16 s and d bosons between the U(5) and SU(3) limits: the lowest L = 0 level

In the interacting boson model of a nucleus, 16 bosons occupy one s and five d states. With n_d the number of d bosons, d̃_m = (−1)^m d_(−m) and T_k = [d† × d̃] coupled to rank k,
H = 12 n_d − Q·Q + 2 T₄·T₄, Q = d†s + s†d̃ − (√7/2) T₂,
in units of the quadrupole strength. Bound E, the lowest energy with angular momentum L = 0.

After allowing for any numerical error, bounds are rounded outwards (lower ones down, upper ones up), and gaps come from the printed numbers. In the pair matrices, diagonal elements are rounded down, and the others away from zero.

Q is a generator of SU(3), and Q·Q = C/2 − 3L(L + 1)/8, with the Casimir C = λ² + μ² + λμ + 3λ + 3μ. Also T₄·T₄ = 18n_d(n_d + 5)/35 − [3τ(τ + 3) + L(L + 1)]/14, with τ the d bosons' seniority. So at L = 0, H = f − 0.5 C, with f = (120/7) n_d + (36/35) n_d² − (3/7) τ(τ + 3), and E is at least the sum of the parts' minima. This L allows τ = 0, 3, 6, 9, 12, … with n_d = τ, τ + 2, …, and f is least at n_d = 0, τ = 0. With C ≤ 32·35 (at λ = 32, μ = 0), E ≥ 0 − 560 ≥ −560.00.

H is also a sum over 120 pairs, once one-body terms are shared among 15 partners. On the pair states (s², d²) of spin 0, (sd, d²) of spin 2 and d² of spin 4, the pair Hamiltonian, rounded so that its lowest eigenvalues can only fall, is [−0.6667, −4.4722; −4.4722, 5.4133], [−1.4767, 3.7417; 3.7417, 4.5204] and 0.7704, with lowest eigenvalues ≥ −3.0344, −3.2732 and 0.7704. So E ≥ 120·(−3.2732) ≥ −392.79. Fixing ⟨L·L⟩ = 0 gives −368.52. That optimum is no state, since its unrounded moments give Var(n_d) ≈ −39.

Squares of one-body operators can't be negative, so they can be subtracted from H first, as can any multiple of L·L, which vanishes in this sector. The best choice, rounded, is O₁†·O₁ + 0.61 (n_d − 7.6)² + 0.343 L·L, with O₁ = −0.06 d†s − 0.22 s†d̃ − 0.4 (√7/2) T₂. The pair matrices become [−0.9627, −4.5312; −4.5312, 8.2924], [−1.4052, 3.5322; 3.5322, 6.0216] and −2.8104, with lowest eigenvalues ≥ −2.8118, −2.8169 and −2.8104. So E ≥ 120·(−2.8169) ≥ −338.03. Unrounded, the bound is −337.76. Reoptimized, it falls to −341.52 without the squares in n_d and −338.57 without the squares of rank 2, while any other one kind can be left out to these digits.

The lowest L = 0 states of the three symmetry limits, and diagonalization (915 states), give upper bounds. The relaxations' moments are uncertified.
source | bound on E | ⟨n_d⟩ | ⟨n_d²⟩ | ⟨Q·Q⟩ | ⟨T₄·T₄⟩
U(5) vibrator | ≤ −79.99 | 0 | 0 | 80.00 | 0
O(6) γ-soft rotor | ≤ −187.95 | 7.06 | 54.26 | 364.78 | 46.06
SU(3) rotor | ≤ −278.08 | 10.32 | 110.34 | 560.00 | 79.02
diagonalization | ≤ −332.02 | 7.30 | 57.39 | 509.86 | 45.11
with squares (30 ms) | ≥ −337.76 | 7.60 | 57.77 | 515.12 | 43.08
pairs and L·L (20 ms) | ≥ −368.52 | 9.24 | 46.47 | 542.93 | 31.76
So −337.76 ≤ E ≤ −332.02, with the lower bound from the unrounded squares, which aren't printed. Relative to the quadrupole energy 509.86, the gaps are 45% for the separate Casimirs, 7.2% for pairs with ⟨L·L⟩ fixed and 1.1% with squares.

Two lower bounds and the upper bound, for even L up to 8:
L | Casimirs | with squares | E ≤
0 | −560.00 | −337.76 | −332.02
2 | −542.15 | −335.70 | −330.03
4 | −521.25 | −330.85 | −325.37
6 | −497.28 | −323.16 | −317.94
8 | −470.26 | −312.51 | −307.63
E(2) − E(0) lies between −3.68 and 7.73, so these bounds don't order the two.